A trapped electron with 26 nuclei, in a field

An electron spin 1/2 has H = 200 Sᶻ + Σ A S·I (model values, MHz) with 6 × ³⁹K (I = 3/2, A = 40), 8 × ¹⁹F (I = 1/2, A = 15) and 12 × ²³Na (I = 3/2, A = 1). Bound the lowest energy E at M = Sᶻ + Σ Iᶻ = −37/2, 1/2 and 19/2.

Bounds are rounded outwards (lower ones down, upper ones up), and the pieces' minima and the coefficients in Hψ/ψ are rounded down. Gains and percentages come from the printed bounds.

A star of bonds has no sign problem, so by Perron–Frobenius each group's total spin K is maximal in the lowest state, K = (9, 4, 18). Give each a piece A S·K + βSᶻ − μm, with m = Sᶻ + Kᶻ. These sum to H − μM if Σβ = 200 + 2μ, and then E ≥ μM + the sum of their minima. Their lower Breit–Rabi levels are −A/4 − μm − ½√(A²(K+½)² + 2Aβm + β²), or AK/2 ± β/2 − μm in the stretched states m = ±(K+½). With μ = 0, β = (134, 66, 0) gives E ≥ −261.733 − 66.684 − 9.500 = −337.917 at every M.

Barta's bound is E ≥ min Hψ/ψ for any ψ > 0, with the off-diagonal elements made negative. View a group as 2K qubits with n up, and take ψ = Π zⁿ. To the diagonal energy, flip-flops add −Σ|A|z(2K − n)/2 with the electron up, and −Σ|A|n/(2z) with it down.

M = −37/2. The basis state Sᶻ = −1/2, Kᶻ = (4, −4, −18) gives E ≤ −(200 + 40×4 − 15×4 − 1×18)/2 = −141. With μ = −6 the minima are:
  A = 40, β = 123, at m = 1/2: −10 + 3 − ½√(380² + 4920 + 123²) ≥ −209.762
  A = 15, β = 51, at m = −3/2: −3.75 − 9 − ½√(67.5² − 2295 + 51²) ≥ −47.615
  A = 1, β = 14, at m = −37/2 (stretched): 9 − 7 − 111 ≥ −109.000
So E ≥ −209.762 − 47.615 − 109.000 + 111 = −255.377. With z = (0.87, 0.21, 0.012), Hψ/ψ is at least:
  electron up, Σn = 12: −445.016 + 37.4n₁ + 9.075n₂ + 0.506n₃, least at (0, 0, 12): −438.944
  electron down, Σn = 13: 119 − 42.989n₁ − 43.215n₂ − 42.167n₃, least at (5, 8, 0): −441.665
So E ≥ −441.665 by Barta. Diagonalizing 171 states certifies [−247.581, −247.580], with ⟨Kᶻ⟩ ≈ (1.43, −1.76, −17.95).

M = 1/2. The basis state Sᶻ = −1/2, Kᶻ = (9, 4, −12) gives E ≤ −(200 + 40×9 + 15×4 − 1×12)/2 = −304. With μ = −0.6 the minima are:
  A = 40, β = 94, at m = 17/2: −10 + 5.1 − ½√(380² + 63920 + 94²) ≥ −237.900
  A = 15, β = 55.8, at m = 7/2: −3.75 + 2.1 − ½√(67.5² + 5859 + 55.8²) ≥ −59.807
  A = 1, β = 49, at m = −21/2: −0.25 − 6.3 − ½√(18.5² − 1029 + 49²) ≥ −27.252
So E ≥ −237.900 − 59.807 − 27.252 − 0.3 = −325.259. With z = (1.3, 1.3, 1.4), Hψ/ψ is at least:
  electron up, Σn = 31: −690.2 + 46n₁ + 17.25n₂ + 1.2n₃, least at (0, 0, 31): −653
  electron down, Σn = 32: 119 − 35.385n₁ − 13.27n₂ − 0.858n₃, least at (18, 8, 6): −629.238
So E ≥ −653 by Barta. Diagonalizing 342 states certifies [−316.9978, −316.9977], with ⟨Kᶻ⟩ ≈ (8.95, 3.98, −11.95).

M = 19/2. The basis state Sᶻ = −1/2, Kᶻ = (9, 4, −3) gives E ≤ −(200 + 40×9 + 15×4 − 1×3)/2 = −308.5. With μ = −0.5 the minima are:
  A = 40, β = 93, at m = 17/2: −10 + 4.25 − ½√(380² + 63240 + 93²) ≥ −238.285
  A = 15, β = 56, at m = 7/2: −3.75 + 1.75 − ½√(67.5² + 5880 + 56²) ≥ −60.250
  A = 1, β = 50, at m = −7/2: −0.25 − 1.75 − ½√(18.5² − 350 + 50²) ≥ −26.962
So E ≥ −238.285 − 60.250 − 26.962 − 4.75 = −330.247. With z = (1.3, 1.9, 42), Hψ/ψ is at least:
  electron up, Σn = 40: −1457 + 46n₁ + 21.75n₂ + 21.5n₃, least at (0, 4, 36): −596
  electron down, Σn = 41: 119 − 35.385n₁ − 11.448n₂ − 0.512n₃, least at (18, 8, 15): −617.194
So E ≥ −617.194 by Barta. Diagonalizing 317 states certifies [−321.470, −321.469], with ⟨Kᶻ⟩ ≈ (8.94, 3.98, −2.93).

Each bound's distance from the upper end of E's enclosure, relative to that end's gain below the basis state. The last two bounds optimize a log ψ that is quadratic in the n's:
M | gain | pieces | Barta | quadratic, lower | quadratic, upper
−37/2 | 106.58 | 7.3% | 182% | −248.24 (0.62%) | −247.577 (<0.01%)
1/2 | 12.9977 | 64% | 2585% | −335.79 (145%) | −316.9890 (0.067%)
19/2 | 12.969 | 68% | 2280% | −340.14 (144%) | −321.453 (0.12%)